Gap of a frustration-free condensate with 4 modes

N bosons with annihilators a, b, c, d have the Hamiltonian H/N, where H = B₁†B₁ + 2B₂†B₂ + 3B₃†B₃ + B₄†B₄ + 2B₅†B₅ + 2B₆†B₆ + 3B₇†B₇ and
B₁ = ab − ac
B₂ = ab − ad
B₃ = ac − ad
B₄ = b² − cd
B₅ = bc − cd
B₆ = bd − c²
B₇ = c² − cd
Bound the least nonzero level Δ as N → ∞.

All bounds are rounded outwards (lower ones down, upper ones up). The percentage width comes from the printed bounds.

H is a sum of positive terms hᵢⱼ, one for each pair of particles. On monomials in the creation operators it acts by differentiation, and is an integer matrix. It conserves n(b) + n(c) + n(d). Two particles: H = [[3,−1,−2], [−1,4,−3], [−2,−3,5]] on ab,ac,ad; H = [[2,0,0,0,−1], [0,2,0,0,−2], [0,0,2,−4,0], [0,0,−2,10,−3], [−2,−2,0,−6,6]] on b²,bc,bd,c²,cd; and H = 0 on any other pair. So a pair term has norm at most 13.346.

Upper bounds. A condensate φ on which every B vanishes has zero energy. Move one boson to an eigenvector of the weighted sum of ∇B∇Bᵀ/|φ|². That state is an eigenstate of H/N up to an error of order 1/√N, so each nonzero eigenvalue x is at least Δ. A search for condensates with low x gave these examples. By amplitudes a:b:c:d,
1:0:0:0 has [[0,0,0,0], [0,3,−1,−2], [0,−1,4,−3], [0,−2,−3,5]], x²(x² − 12x + 33) = 0, so Δ ≤ 6 − √3 ≤ 4.268.
0:0:0:1 has [[5,0,0,0], [0,2,0,0], [0,0,6,0], [0,0,0,0]], x(x − 2)(x − 5)(x − 6) = 0, so Δ ≤ 2.
0:1:1:1 has [[0,0,0,0], [0,8,−6,−2], [0,−6,12,−6], [0,−2,−6,8]]/3, x²(3x − 10)(x − 6) = 0, so Δ ≤ 10/3.
1:6:6:6 has [[0,0,0,0], [0,291,−217,−74], [0,−217,436,−219], [0,−74,−219,293]]/109, x²(11881x² − 111180x + 239361) = 0, so Δ ≤ 3.358.
1:1:1:1 has [[0,0,0,0], [0,11,−7,−4], [0,−7,16,−9], [0,−4,−9,13]]/4, x²(16x² − 160x + 381) = 0, so Δ ≤ (20 − √19)/4 ≤ 3.911.
1:2:2:2 has [[0,0,0,0], [0,35,−25,−10], [0,−25,52,−27], [0,−10,−27,37]]/13, x²(169x² − 1612x + 3585) = 0, so Δ ≤ (62 − √259)/13 ≤ 3.532.

Lower bounds. H² sums products of pair terms that coincide (≥ 0), share one particle (T) or are disjoint (R ≥ 0). If T + tR ≥ κH for n particles and some fixed t, averaging over the n-subsets of N particles gives T + tR(n − 3)/(N − 3) ≥ κH(N − 2)/(n − 2). For large N the left side is at most H², so Δ ≥ κ/(n − 2). For n = 3, κ is the least generalized eigenvalue away from the zero mode. On the classes of connected states on which H acts:
a²b,a²c,a²d: H = [[6,−2,−4], [−2,8,−6], [−4,−6,10]], T = [[28,−2,−26], [−2,52,−50], [−26,−50,76]], κ² − 12κ + 33 = 0, κ = 6 − √3
ab²,abc,abd,ac²,acd,ad²: H = [[8,−1,−2,0,−1,0], [−2,9,−3,−2,−4,0], [−4,−3,10,−4,−1,−4], [0,−1,−2,18,−6,0], [−2,−4,−1,−12,15,−6], [0,0,−2,0,−3,10]], T = [[42,−8,−19,16,−9,14], [−16,62,−20,−4,−50,36], [−38,−20,70,−46,16,−48], [16,−2,−23,228,−119,44], [−18,−50,16,−238,210,−96], [14,18,−24,44,−48,50]], κ = 1.698
b³,b²c,b²d,bc²,bcd,bd²,c³,c²d,cd²: H = [[6,0,0,0,−1,0,0,0,0], [0,6,0,0,−2,0,0,−2,0], [0,0,6,−4,0,0,0,0,−2], [0,0,−4,14,−3,0,0,−4,0], [−6,−4,0,−6,10,0,−12,0,−4], [0,0,0,0,0,4,0,−4,0], [0,0,0,0,−2,0,30,−6,0], [0,−2,0,−4,0,−4,−18,22,−6], [0,0,−2,0,−2,0,0,−6,12]], T = [[24,0,0,0,−8,0,12,0,4], [0,26,0,4,−16,8,42,−40,20], [0,0,26,−32,2,0,0,22,−20], [0,4,−32,104,−24,16,72,−112,44], [−48,−32,4,−48,84,0,−336,92,−56], [0,8,0,16,0,8,72,−56,0], [12,14,0,24,−56,24,654,−216,44], [0,−40,22,−112,46,−56,−648,418,−108], [12,20,−20,44,−28,0,132,−108,72]], κ = −1.700
That proves nothing.
For n = 4, t = 1, κ is the least generalized eigenvalue away from the zero mode. On the classes of connected states on which H acts:
a³b,a³c,a³d: H = [[9,−3,−6], [−3,12,−9], [−6,−9,15]], T + R = [[84,−6,−78], [−6,156,−150], [−78,−150,228]], κ² − 24κ + 132 = 0, κ = 12 − 2√3
a²b²,a²bc,a²bd,a²c²,a²cd,a²d²: H = [[14,−2,−4,0,−1,0], [−4,16,−6,−4,−6,0], [−8,−6,18,−4,−2,−8], [0,−2,−2,26,−9,0], [−2,−6,−2,−18,24,−12], [0,0,−4,0,−6,20]], T + R = [[176,−30,−88,36,−10,44], [−60,256,−118,−44,−146,120], [−176,−118,320,−68,34,−228], [36,−22,−34,624,−336,124], [−20,−146,34,−672,664,−412], [44,60,−114,124,−206,352]], κ = 8.058
the 10 states connected to ab³: κ = 3.725
the 14 states connected to b⁴: κ = −1.221
That proves nothing.

Lower bounds on Δ as n grows. Knabe's version uses only the n-particle gap ε and the pair term's norm, and the other columns are κ/(n − 2):
n | largest matrix | gap ε of H ≥ | Knabe (ε − 13.346)/(n − 2) | t = 0 | t = 1 | t = 100 | seconds
3 | 9 | 3.374 | none | fails (≈ −1.7) | fails (≈ −1.7) | fails (≈ −1.7) | 0.03
4 | 14 | 5.228 | none | fails (≈ −0.88) | fails (≈ −0.61) | 0.368 | 0.04
5 | 20 | 7.05 | none | fails (≈ −0.45) | fails (≈ −0.017) | 1.20 | 0.05
7 | 35 | 10.87 | none | 0.0339 | 0.698 | 1.85 | 0.1
10 | 65 | 16.96 | 0.451 | 0.395 | 1.26 | 1.982 | 0.2
15 | 135 | 27.08 | 1.05 | 0.664 | 1.59 | 1.9931 | 0.5
25 | 350 | 47.14 | 1.46 | 0.849 | 1.78 | 1.9963 | 4

So 1.9963 ≤ Δ ≤ 2, a width of 0.19% of the upper bound. A worst state (uncertified) at n = 25, t = 100 has mean composition ≈0:4:≈0:96%, against 0:0:0:100% for the best condensate above.